Casimir bounds for Cu₁₅ as a 15-site fragment of the triangular lattice

All 15 sites are Cu²⁺ (s = 1/2). H = Σ J Sᵢ·Sⱼ over 22 bonds (model values, cm⁻¹):
J = 100 on 1–4, 1–5, 2–3, 2–6, 3–6, 4–5, 4–7, 5–7, 5–8, 6–9, 7–8, 7–10, 7–11, 8–9, 8–11, 9–12, 10–11, 10–13, 11–13, 12–14, 12–15, 14–15
Bound E₀, the lowest of its 32,768 energies, by splitting H into solvable pieces.

Bounds are rounded outwards (lower ones down, upper ones up). Gaps, the slack and its shares come from the printed numbers.

If H is a sum of pieces, E₀ is at least the sum of their lowest eigenvalues. S(A) sums the spins on the sites A, so S(A)² = Σ s(s+1) + 2Σ Sᵢ·Sⱼ. Two such spins of sizes a and b, coupled to c (written a ⊗ b → c), have S(A)·S(B) = [c(c+1) − a(a+1) − b(b+1)]/2. Images are under the 16 symmetries generated by (1 13)(4 10)(5 11), (14 15), (2 3) and (2 14)(3 15)(6 12).

Minimizing each bond, E₀ ≥ −22×100×(1/2)×(1/2 + 1) = −1650. That would need S₇·S(4,5,8,10,11) = −5×0.75 = −3.75, below its minimum −1.75.

A star is a site with some of its neighbours. A linear program shares the couplings among stars:
  50 S₇·S(4,5,8,10,11) ≥ −50×(1/2)×(5/2 + 1) = −87.5
  50 S₅·S(1,4,7,8) ≥ −50×(1/2)×(2 + 1) = −75; likewise S₁₁·S(7,8,10,13)
  50 S₈·S(5,7,9,11) ≥ −50×(1/2)×(2 + 1) = −75
  50 S₄·S(1,5,7) ≥ −50×(1/2)×(3/2 + 1) = −62.5; likewise S₁₀·S(7,11,13)
  50 S₆·S(2,3,9) ≥ −50×(1/2)×(3/2 + 1) = −62.5; likewise S₁₂·S(9,14,15)
  50 S₉·S(6,8,12) ≥ −50×(1/2)×(3/2 + 1) = −62.5
  50 S₁·S(4,5) ≥ −50×(1/2)×(1 + 1) = −50; likewise S₁₃·S(10,11)
  50 S₂·S(3,6) ≥ −50×(1/2)×(1 + 1) = −50; likewise S₃·S(2,6), S₁₄·S(12,15) and S₁₅·S(12,14)
Pairs in several pieces get their full J: 2×50 = 100 on 1–4, 1–5, 2–3, 2–6, 4–5, 4–7, 5–7, 5–8, 6–9, 7–8, 8–9 (and pairs equivalent by symmetry). So E₀ ≥ −87.5 − 2×75 − 75 − 2×62.5 − 2×62.5 − 62.5 − 2×50 − 4×50 = −925. No weights do better: ⟨Sᵢ·Sⱼ⟩ = −0.625 on 1–4, 10–13; −0.375 on 1–5, 4–5, 10–11, 11–13; −0.5 on 2–3, 2–6, 3–6, 5–7, 7–11, 12–14, 12–15, 14–15; −0.25 on 4–7, 5–8, 6–9, 7–8, 7–10, 8–11, 9–12; −0.75 on 8–9 obeys all such inequalities at this energy. But it makes S(2,3,6)² = 2.25 + 2×(−3×0.5) = −0.75, below its minimum 0.75.

Adding triangles:
  50 S₇·S(4,5,10) ≥ −50×(1/2)×(3/2 + 1) = −62.5; likewise S₇·S(4,10,11)
  100 S₉·S(6,8,12) ≥ −100×(1/2)×(3/2 + 1) = −125
  50 S(1,4,5)² ≥ 50×(1/2)×(3/2) = 37.5; likewise S(10,11,13)²
  50 S(2,3,6)² ≥ 50×(1/2)×(3/2) = 37.5; likewise S(12,14,15)²
  25 S(5,7,8)² ≥ 25×(1/2)×(3/2) = 18.75; likewise S(7,8,11)²
  50 S₈·S(5,11) ≥ −50×(1/2)×(1 + 1) = −50
Pairs in several pieces get their full J: 2×50 = 100 on 4–7, 5–7, 5–8, 7–8 (and pairs equivalent by symmetry). Subtract the squares' s(s+1) terms, 750×0.75 = 562.5. So E₀ ≥ −2×62.5 − 125 + 2×37.5 + 2×37.5 + 2×18.75 − 50 − 562.5 = −675. Bicliques such as S(1,7)·S(4,5) gain nothing.

S(A)², S(B)² and S(A)·S(B) commute, so mixed pieces are solvable too, bonded or not:
  100 S₇·S(4,5,8,10,11) + 10 S(4,5,8,10,11)² is least at 1/2 ⊗ 5/2 → 2: 100×(−1.75) + 10×8.75 = −87.5
  −20 S(4,10)·S(5,8,11) − 10 S(4,10)² + 40 S(5,8,11)² is least at 1 ⊗ 1/2 → 3/2: −20×0.5 − 10×2 + 40×0.75 = 0
  100 S₉·S(6,8,12) ≥ −100×(1/2)×(3/2 + 1) = −125
  50 S(1,4,5)² ≥ 50×(1/2)×(3/2) = 37.5; likewise S(10,11,13)²
  50 S(2,3,6)² ≥ 50×(1/2)×(3/2) = 37.5; likewise S(12,14,15)²
  −100 S₅·S₁₁ ≥ −100×(1/2)×(1/2) = −25
Pairs in several pieces get their full J: 100 + 20 − 20 = 100 on 4–5; 20 − 20 = 0 on 4–8, 4–10, 4–11; 80 + 20 = 100 on 5–8; 80 + 20 − 100 = 0 on 5–11 (and pairs equivalent by symmetry). Subtract the squares' s(s+1) terms, 750×0.75 = 562.5. So E₀ ≥ −87.5 − 125 + 2×37.5 + 2×37.5 − 25 − 562.5 = −650.

Any state's mean energy bounds E₀ from above. A collinear state with 2, 4, 5, 9, 10, 11, 14 down frustrates 3–6, 4–5, 7–8, 10–11, 12–15 and gives −17×25 + 5×25 = −300. In a coupled state Sᵢ acts as gᵢS(A) (projection theorem), with g = 1 at first. Joining A to B adds the energy K times the product S(A)·S(B), where K = Σ J gᵢgⱼ over the bonds between them:
  Align S(5,11) to 1: g = 1/2.
  Align S(6,12) to 1: g = 1/2.
  Align S(7,13) to 1: g = 1/2.
  S₁₄ with S₁₅, 1/2 ⊗ 1/2 → 0: product (0 − 0.75 − 0.75)/2 = −0.75, K = 100, energy −75.
  S₂ with S₃, 1/2 ⊗ 1/2 → 0: product (0 − 0.75 − 0.75)/2 = −0.75, K = 100, energy −75.
  S(7,13) with S₁₀, 1 ⊗ 1/2 → 1/2: product (0.75 − 2 − 0.75)/2 = −1, K = 2×100×(1/2) = 100, energy −100; g scales by (2 − 1)/0.75 = 4/3 and −1/3.
  S(6,12) with S₉, 1 ⊗ 1/2 → 1/2: product (0.75 − 2 − 0.75)/2 = −1, K = 2×100×(1/2) = 100, energy −100.
  S₁ with S(7,10,13), 1/2 ⊗ 1/2 → 1: product (2 − 0.75 − 0.75)/2 = 0.25, K = 0, energy 0; g scales by 1/2 and 1/2.
  S(1,7,10,13) with S₄, 1 ⊗ 1/2 → 1/2: product (0.75 − 2 − 0.75)/2 = −1, K = 100×(1/2) + 100×(1/3) = 250/3, energy −250/3; g scales by (2 − 1)/0.75 = 4/3 and −1/3.
  S(1,4,7,10,13) with S₈, 1/2 ⊗ 1/2 → 1: product (2 − 0.75 − 0.75)/2 = 0.25, K = 100×(4/9) = 400/9, energy 100/9; g scales by 1/2 and 1/2.
  S(1,4,7,8,10,13) with S(5,11), 1 ⊗ 1 → 0: product (0 − 2 − 2)/2 = −2, K = 100×(1/3)×(1/2) + 100×(−1/6)×(1/2) + 3×100×(2/9)×(1/2) + 2×100×(1/2)×(1/2) + 100×(−1/9)×(1/2) = 775/9, energy −1550/9.
So E₀ ≤ −2×75 − 2×100 − 250/3 + 100/9 − 1550/9 = −5350/9, with S = 1/2 carried by S(6,9,12).

method | certified E₀ | relative gap to −622.50
22 bonds | ≥ −1650.00 | 165%
+ 85 stars | ≥ −925.00 | 49%
+ 8 triangles | ≥ −675.00 | 8.4%
+ 5 bicliques | ≥ −675.00 | 8.4%
8 pieces as above | ≥ −650.00 | 4.4%
SDP, ⟨O†O⟩ ≥ 0 for O linear in the spins (38 moments, <0.1 s) | ≥ −999.69 | 61%
SDP, O quadratic (829 moments, 0.9 s) | ≥ −624.95 | 0.39%
collinear | ≤ −300.00 | 52%
coupled | ≤ −594.44 | 4.5%
matrix-product state (14 multiplets kept, S = 1/2, 0.7 s) | ≤ −622.50 | 0

Uncertified ⟨Sᵢ·Sⱼ⟩, averaged over images, in the matrix-product state (coupled state in brackets): −0.602 (−0.500) on 1–4, −0.282 (−0.278) on 1–5, −0.750 (−0.750) on 2–3, 0.000 (0.000) on 2–6, 0.155 (0.139) on 4–5, −0.352 (−0.417) on 4–7, −0.312 (−0.222) on 5–7, −0.455 (−0.500) on 5–8, −0.471 (−0.500) on 6–9, 0.131 (0.111) on 7–8, −0.220 (0.000) on 8–9. The last split's slack, −622.5 + 650 = 27.5, divides among its pieces by how far their means in that state (from unrounded correlations) exceed their minima:
piece | mean | minimum | share with images
−20 S(4,10)·S(5,8,11) − 10 S(4,10)² + 40 S(5,8,11)² | 9.6 | 0 | 35%
100 S₉·S(6,8,12) | −116.3 | −125 | 32%
50 S(1,4,5)² | 39.7 | 37.5 | 16%
100 S₇·S(4,5,8,10,11) + 10 S(4,5,8,10,11)² | −84.2 | −87.5 | 12%
−100 S₅·S₁₁ | −23.6 | −25 | 5%
50 S(2,3,6)² | 37.5 | 37.5 | 0%